Proving the ground-state spin of a dimer of σ-, π- and δ-bonded ions with 11 electrons as Hund's coupling varies

The cluster has eight orbitals and 11 electrons, with model parameters in eV:
- ions A and B: orbitals σ, π, π′ and δ at ε = 0; U = 3, J = 0.7
Each atom has Σ εᵢnᵢ + U Σ nᵢ↑nᵢ↓, plus Kanamori's (U − 5J/2)nᵢnⱼ − 2J Sᵢ·Sⱼ + J(c†ᵢ↑c†ᵢ↓cⱼ↓cⱼ↑ + h.c.) for each pair of its orbitals. The hopping −t Σσ (c†ᵢσ cⱼσ + h.c.) has t = 2.8 for A(σ)–B(σ); t = 1.4 for A(π)–B(π) and A(π′)–B(π′); t = 0.35 for A(δ)–B(δ).

Let H(λ) be this Hamiltonian with J multiplied by λ. E(S) is the finite model's lowest energy with 11 electrons and total spin S. Which spin is lowest at each point of 0.8 ≤ λ ≤ 1.2?

Lower bounds are rounded down, intervals where the spin is proved are rounded inwards, and those that contain a crossing outwards. Percentages come from the printed intervals.

Values on a grid prove nothing in between, but each E is a minimum of functions linear in λ, and so is concave. It therefore lies above the chord through any two lower bounds, between their points, and below the straight line ⟨H(λ)⟩ of any one trial state, whose slope is that state's energy of the J terms per unit λ. The lower bounds below come from verified Cholesky factorizations (the numbers of multiplets are 1008 for S = 1/2 and 504 for S = 3/2; 1.7 s in all), and the lines from the lowest state at each point, rounded upwards.

λ | E(1/2) ≥ | line above E(1/2) | E(3/2) ≥ | line above E(3/2) | other spins ≥
0.8 | 36.4124 | 67.1312 − 38.3984λ | 36.6364 | 67.9924 − 39.1948λ | 37.9888
1.05 | 26.7845 | 67.3387 − 38.623λ | 26.8052 | 68.2473 − 39.4685λ | 27.8435
1.075 | 25.8186 | 67.3619 − 38.6447λ | 25.8181 | 68.2818 − 39.501λ | 26.8269
1.2 | 20.9813 | 67.484 − 38.7521λ | 20.8694 | 68.4892 − 39.6831λ | 21.7375

The lines above E(1/2) from λ = 0.8 and 1.05 meet at λ ≈ 0.923865, at a height of 31.6563. The nearest rival chord, under E(3/2), is at 31.7654 there and clears both ends too, so S = 1/2 on that whole interval. Between λ = 1.2 and 1.075, the chord under E(1/2) minus the line 68.4892 − 39.6831λ above E(3/2) goes from 0.11182 to −0.0112675, which gives S = 3/2 from 1.2 down to 1.087. The points were chosen one at a time, each near the middle of a long stretch that was still open. Using every interval's chords and the lines from its two ends, they decide this much:

point added | proved | share of the range left open
0.8 and 1.2 | S = 1/2 on (0.8, 1.031); S = 3/2 on (1.099, 1.2) | 17%
1.05 | S = 1/2 on (0.8, 1.0717); S = 3/2 on (1.0768, 1.2) | 1.3%
1.075 | S = 1/2 on (0.8, 1.0741); S = 3/2 on (1.0746, 1.2) | 0.13%

The doublet and the quartet cross somewhere in 1.0741 ≤ λ ≤ 1.0746. At λ = 1.075 their lines' slopes are −38.6447 and −39.501, so raising λ favours the quartet.